Lowest level of an undecomino with free, attractive and hard walls

· A B C
D E F G
H I · ·
J K · ·

In the union of these 11 unit squares, a particle has the energy ∫|∇ψ|² + ∮αψ², so that ∂ψ/∂n + αψ = 0 on the boundary. Here α = ∞ (hard, ψ = 0) along the top of D; α = −0.5 along the left of DHJ and the right of CG; and α = 0 (free, or Neumann) on every other wall. Bound the lowest eigenvalue λ, in the continuum, and decide its sign. Where is the coarse lower bound's slack?

Bounds are rounded outwards (lower ones down, upper ones up). Gaps come from the printed numbers.

Along a straight run of squares, the energy per unit probability is at least the lowest level of an interval with the same length and end coefficients.

direction | runs | length | α at the ends | level ≥
along x | ABC | 3 | −0.5, 0 | −0.293
along x | DEFG | 4 | −0.5, −0.5 | −0.360
along x | HI, JK | 2 | −0.5, 0 | −0.360
along y | AEIK | 4 | 0, 0 | 0
along y | BF, CG | 2 | 0, 0 | 0
along y | DHJ | 3 | 0, ∞ | 0.274

No square's two runs are cheaper than E's, so slicing gives λ ≥ −0.36.

From above, try a piecewise bilinear ψ with these corner values:

 ·  4  6 11 19
 0  0  6 11 19
 4  4  5 11 19
 7  5  4  ·  ·
 7  5  4  ·  ·

Summed over A to K, ∫|∇ψ|² = (136 + 150 + 384 + 96 + 112 + 184 + 384 + 34 + 4 + 24 + 6)/6 = 757/3 and ∫ψ² = (640 + 2676 + 8292 + 192 + 556 + 2542 + 8292 + 916 + 730 + 1308 + 732)/36 = 6719/9. The integral of ψ² is 2422/3 where α = −0.5. So λ ≤ −1362/6719 ≤ −0.2027.

Hersch's method gives each shared edge its own number p, and adds p∫ψ² over that edge to the energy on one side and −p∫ψ² on the other, which changes nothing in total. Each square then separates into intervals with these Robin coefficients at their ends (α at walls), and λ is at least the lowest square's level. The table gives each interval's two coefficients and its ground state, with rounded constants and coordinates measured within the square, and adds up the exact levels, each rounded down.

square | x ends: ground state | y ends: ground state | level ≥
A | (0, −0.41): cosh(0.687x) | (0.24, 0): cos(0.471(1−y)) | −0.473 + 0.221 = −0.252
B | (0.41, −0.49): cosh(0.537x + 1.0) | (0.03, 0): cos(0.172(1−y)) | −0.289 + 0.029 = −0.260
C | (0.49, −0.5): cosh(0.506x + 2.1) | (0, 0): 1 | −0.256
D | (−0.5, −0.85): cosh(1.25x − 0.42) | (−0.52, ∞): sin(1.14(1−y)) | −1.566 + 1.309 = −0.257
E | (0.85, −0.52): sinh(0.318x + 0.39) | (0.12, −0.24): cosh(0.394y + 0.31) | −0.101 − 0.155 = −0.256
F | (0.52, −0.49): sinh(0.472x + 1.5) | (0, −0.03): cosh(0.174y) | −0.223 − 0.031 = −0.254
G | (0.49, −0.5): cosh(0.506x + 2.1) | (0, 0): 1 | −0.256
H | (−0.5, 0.08): cosh(0.729(1−x) + 0.11) | (−0.14, 0.52): cos(0.522y + 0.26) | −0.532 + 0.272 = −0.260
I | (−0.08, 0): cosh(0.287(1−x)) | (−0.05, −0.12): cosh(0.417y − 0.12) | −0.083 − 0.174 = −0.257
J | (−0.5, 0.28): cosh(0.623(1−x) + 0.48) | (0, 0.14): cos(0.366y) | −0.388 + 0.133 = −0.255
K | (−0.28, 0): cosh(0.555(1−x)) | (0, 0.05): cos(0.222y) | −0.309 + 0.049 = −0.260

Hence λ ≥ −0.260, set by B, H and K. Subdividing tightens this. Each row below uses the optimal p on its grid for the lower bound, and Rayleigh–Ritz with piecewise biquadratic functions for the upper one. The best trial state's kinetic energy is 0.298. Graded parts grow as 1:3:5:… from both ends.

parts per side | numbers p | functions | lower | upper | gap/kinetic energy | time
1 | 14 | 58 | −0.256 | −0.223 | 11% | 10 ms
2 equal | 72 | 204 | −0.248 | −0.227 | 7.0% | 20 ms
4 graded | 320 | 760 | −0.2402 | −0.2312 | 3.0% | 50 ms
8 graded | 1344 | 2928 | −0.2366 | −0.2327 | 1.3% | 0.2 s
16 graded | 5504 | 11488 | −0.2349 | −0.2333 | 0.54% | 0.8 s

The attraction pulls λ below zero, which the bilinear trial state is the first to prove.

With undivided squares, the best p makes all 11 levels equal, and their Lagrange multipliers act as probabilities. On the best trial state the 11 inequalities have a total slack of −0.2333 − (−0.256) ≈ 0.023. The shares, uncertified, are:

square | multiplier | trial probability | slack
C | 27.6% | 29.4% | 0.3%
G | 27.6% | 29.2% | 0.4%
B | 10.5% | 10.4% | 2.8%
F | 10.2% | 9.9% | 3.9%
J | 5.2% | 4.9% | 0.2%
A | 4.9% | 3.6% | 35.3%
H | 3.8% | 3.3% | 1.3%
K | 2.9% | 2.9% | 0.2%
E | 3.5% | 2.8% | 33.8%
I | 2.8% | 2.7% | 5.9%
D | 1.0% | 0.9% | 15.9%